The vertical singlet–triplet gap of acrylamide, by partitioning

Acrylamide, C₃H₅NO, is the planar all-trans zigzag CH₂–CH–C(O)–NH₂, numbered 1 to 4 in that order, with O5 on C3. Its chain bonds lie in the yz plane at ±30° to +y, with the even atoms towards +z, and all its angles are 120°. It has C1–C2 = 1.34, C2–C3 = 1.50, C3–N4 = 1.36, C3–O5 = 1.22, C–H = 1.09 and N–H = 1.01 Å. Ĥ is the Coulomb Hamiltonian of 6 π electrons (32 more are frozen) in 5 orbitals: π₁² π₂² π₃² of Hartree–Fock (RHF) in cc-pVDZ, and the 2 virtual π combinations closest to the STO-3G space. Its rounded integrals define a finite-basis problem, not the continuum one. Energies are in mEh, with totals counted from E(RHF) = −245.842 Eh. The Fock levels are π₁ −569 (37% on C3), π₂ −407 (61% on N4), π₃ −381 (41% on C2), π₄ 209 (40% on C1) and π₅ 380 (39% on C3). Percentages are uncertified weights of orbitals on atoms and, below, of vectors in excitations i → a of the RHF determinant (only the largest are listed). The active orbitals are then relaxed to minimize the mean energy of the two states below (CASSCF), and keep their names.

Bound G = E(triplet) − E(singlet) between the lowest states of each spin in these orbitals (labels in Cs), from growing sets of perturbatively selected configurations. Bounds are rounded outwards. Widths are taken from the printed bounds; other table entries, intermediate steps and diagnostics use unrounded values.

As an exception, the bounds on G come from the printed bounds on the two energies. The Ritz bound U is rounded up.

Each set starts from the heaviest configuration in its spin's lowest state, as found by an untimed diagonalization. The kept configurations give a Ritz bound U, with residual r. Replacing Ĥ's block among the others by anything smaller gives a lower bound, as a small Schur complement. Two choices are a flat floor q, and a scaled diagonal U + κ(D − U), with D each configuration's mean energy. The best q and κ are found from that whole block, and proved by Cholesky factorizations. For small r, the scaled bound is usually about U − e₂/κ, where e₂ = Σr²/(D − U) is the second-order correction.

The singlet (50 ¹A′ states) starts from RHF's occupations. Its largest second-order terms are 10.4 (π₃² → π₄²), 6.88 (π₂ π₃ → π₄ π₅) and 4.66 (π₁ π₃ → π₄ π₅). With a residual norm of 208.75 and q = 263, the flat bound is 133.01 − √(129.99² + 208.75²) ≈ −113.0.
kept | ms | U | ‖r‖ | q | flat bound | e₂ | κ | scaled bound | state that limits κ
1 | 5 | 3.1 | 209 | 263 | −113.0 | 44.1 | 0.42 | −83.0 | 15% π₃² → π₄²
2 | 4 | −7.2 | 202 | 284 | −113.8 | 37.2 | 0.46 | −80.3 | 17% π₂ π₃ → π₄²
6 | 4 | −22.8 | 165 | 293 | −96.6 | 22.7 | 0.56 | −62.0 | 19% π₂ → π₄
9 | 4 | −33.0 | 139 | 295 | −86.1 | 15.1 | 0.58 | −59.0 | 28% π₂ → π₄
15 | 4 | −42.1 | 102 | 328 | −72.9 | 8.05 | 0.63 | −55.6 | 33% π₂ → π₄
22 | 5 | −48.3 | 57.8 | 347 | −57.8 | 2.16 | 0.68 | −51.7 | 38% π₂ → π₄
With 15 kept, the scaled bound is 4.8 under the uncertified −50.774, and the flat one 22. Plain U − e₂ is no bound: with 1 kept it gives −41.0, above that −50.774.

The triplet (45 ³A′ states) starts from π₃ → π₄. Its largest second-order terms are 55.5 (π₃ → π₅), 17.2 (π₂ → π₅) and 9.55 (π₁ → π₅). With a residual norm of 216.42 and q = 206, the flat bound is 202.03 − √(3.97² + 216.42²) ≈ −14.5.
kept | ms | U | ‖r‖ | q | flat bound | e₂ | κ | scaled bound | state that limits κ
1 | 4 | 198.1 | 216 | 206 | −14.5 | 111 | 0.04 | −6.9 | 67% π₂ → π₄
2 | 4 | 151.0 | 193 | 238 | −4.6 | 57.5 | 0.34 | 46.6 | 55% π₂ → π₄
4 | 5 | 131.6 | 178 | 369 | 35.9 | 34.1 | 0.46 | 68.3 | 18% π₂ π₃ → π₄²
9 | 5 | 122.8 | 164 | 431 | 50.9 | 23.1 | 0.51 | 80.1 | 24% π₂ π₃ → π₄²
13 | 5 | 111.9 | 124 | 432 | 63.3 | 14.0 | 0.52 | 84.1 | 23% π₂ π₃ → π₄²
20 | 5 | 104.4 | 84.1 | 436 | 82.6 | 7.32 | 0.53 | 90.0 | 22% π₂ π₃ → π₄²
With 13 kept, the scaled bound is 13 under the uncertified 96.796, and the flat one 33. Plain U − e₂ is no bound: with 4 kept it gives 97.5, above that 96.796. Ignoring the signs outside the kept 13, as Gershgorin's discs do, would cut κ from 0.52 to 0.13.

Row by row, with the better lower bound, G lies in [−10.0, 281.1], [53.8, 231.3], [91.1, 193.6], [113.1, 181.8], [126.2, 167.5] and [138.3, 156.1]. The last is [3.76, 4.25] eV, with a width of 12% of the uncertified |G| = 147.6 mEh. In this space the singlet is lower, as row 2 is the first to show.

Varying C3–O5, with new orbitals and about 45% kept:
C3–O5 | singlet | energy | triplet | energy | G
1.10 Å | ¹A′, 93% RHF's occupations | [−27.5, −24.8] | ³A′, 87% π₃ → π₄ | [121.0, 126.6] | [145.8, 154.1]
1.22 Å | ¹A′, 93% RHF's occupations | [−51.7, −48.3] | ³A′, 75% π₃ → π₄ | [90.0, 104.4] | [138.3, 156.1]
1.30 Å | ¹A′, 92% RHF's occupations | [−39.6, −37.0] | ³A′, 64% π₃ → π₄ | [100.4, 116.7] | [137.4, 156.3]
1.50 Å | ¹A′, 91% RHF's occupations | [30.7, 35.6] | ³A′, 54% π₃ → π₄ | [170.0, 178.0] | [134.4, 147.3]